Jaynes–Cummings–Hubbard model on the kagome bilayer at filling 2

Each site of the infinite kagome bilayer (one layer directly above the other) holds any number of photons a, and one two-level atom with lowering operator σ, so that n = a†a + σ†σ counts excitations. A site has 4 in-plane bonds and 1 interlayer bond.
H = −Σ_in-plane K_ij − 2 Σ_interlayer K_ij + Σ u_i, with K_ij = a_i†a_j + h.c. and u = −200(a†σ + σ†a).
Bound e, the lowest energy per site at mean density ⟨n⟩ = 2.

Bounds and percentage ranges are rounded outwards (lower ends down, upper ends up). Gaps and other percentages come from the printed numbers.

Anderson's bound writes H as a sum of overlapping cluster Hamiltonians h, each at least its lowest level. A chemical potential handles the density: replacing u by v = u + 74n shifts e by 148. Each h conserves N = Σ n, so small N can be diagonalized (levels at or near the minimum are rounded down, to certified floors). For the tail of large N, h is bounded by a sum of one-site floors, since ±K_ij ≤ n_i + n_j, and a tangent to the lower polariton, −200√n, gives u ≥ −825/4 − (1600/33)n.
An in-plane bond has h = −K₁₂ + (1/6)(v₁ + v₂). For N = 0…6 the lowest levels are 0, −21.504, −42.075, −44.984, −46.4891, −46.328, −45.121. For whole n the floor is (322/99)n − 34.375 ≥ 3.2n − 34.375 on each end, so h ≥ 3.2N − 68.75, which is at least −46.35 from N = 7 on.
An interlayer bond has 2 times the h of an in-plane bond.
So e ≥ −148 + 2 × (−46.4891) + 1/2 × (−92.9782) ≥ −287.468.

Trial states bound e from above. The best Gutzwiller product of one-site states that was found has probabilities P(0), P(1), … ≈ <0.001, 0.179, 0.653, 0.157, 0.011, <0.001, … with |⟨a⟩| = 1.00 and |⟨σ⟩| = 0.36. From its unrounded amplitudes, on-site energy −279.256 and hopping −6.007 give e ≤ −285.263. Products of clusters of 2 sites, holding all the interlayer bonds, give −285.369.

In the table, a cluster's bonds first have equal weights within a class, each with its share of its ends. Then each u, n and bond gets its own weight. The chemical potential is optimized for every entry. Sectors up to the listed N (lower for a row's smaller clusters) are certified one by one, on symmetric states, which hold the lowest level by Perron–Frobenius. Gaps from the reweighted bounds to −285.369 are relative to T = 6.02, the size of the hopping energy in the cluster product.
clusters | sites | N ≤ | states in the largest sector | e ≥ (equal) | e ≥ (reweighted) | gap | seconds
bonds | 2, 2 | 18 | 37 | −287.468 | −287.468 | 35% | 0.1
pairs of adjacent bonds of one class + interlayer bonds | 3, 2 | 19 | 742 | −286.977 | −286.924 | 26% | 1
triangles + interlayer bonds | 3, 2 | 13 | 126 | −286.924 | −286.919 | 26% | 0.2
4-rings | 4 | 16 | 2776 | −286.445 | −286.445 | 18% | 0.4

At the optimum the 4-site cluster has N = 8, and P(n) ≈ <0.001, 0.139, 0.725, 0.132, 0.004, <0.001, …, against <0.001, 0.174, 0.661, 0.155, 0.010, <0.001, … in the cluster product. Thus −286.445 ≤ e ≤ −285.369, and the Gutzwiller bound is too high by 1.7% to 20% of T.

With the hopping scaled by s, using reweighted 4-rings:
s | e ≥ | Gutzwiller e ≤
1/4 | −283.080 | −282.842
1/2 | −283.799 | −282.940
3/4 | −284.964 | −283.882
5/4 | −288.114 | −286.843
3/2 | −289.895 | −288.537
2 | −293.651 | −292.124
As e is concave in s, the true hopping energy at s = 1 is at least (−293.651 + 285.369)/1 = −8.282 and at most (−285.369 + 283.799)/0.5 = −3.14.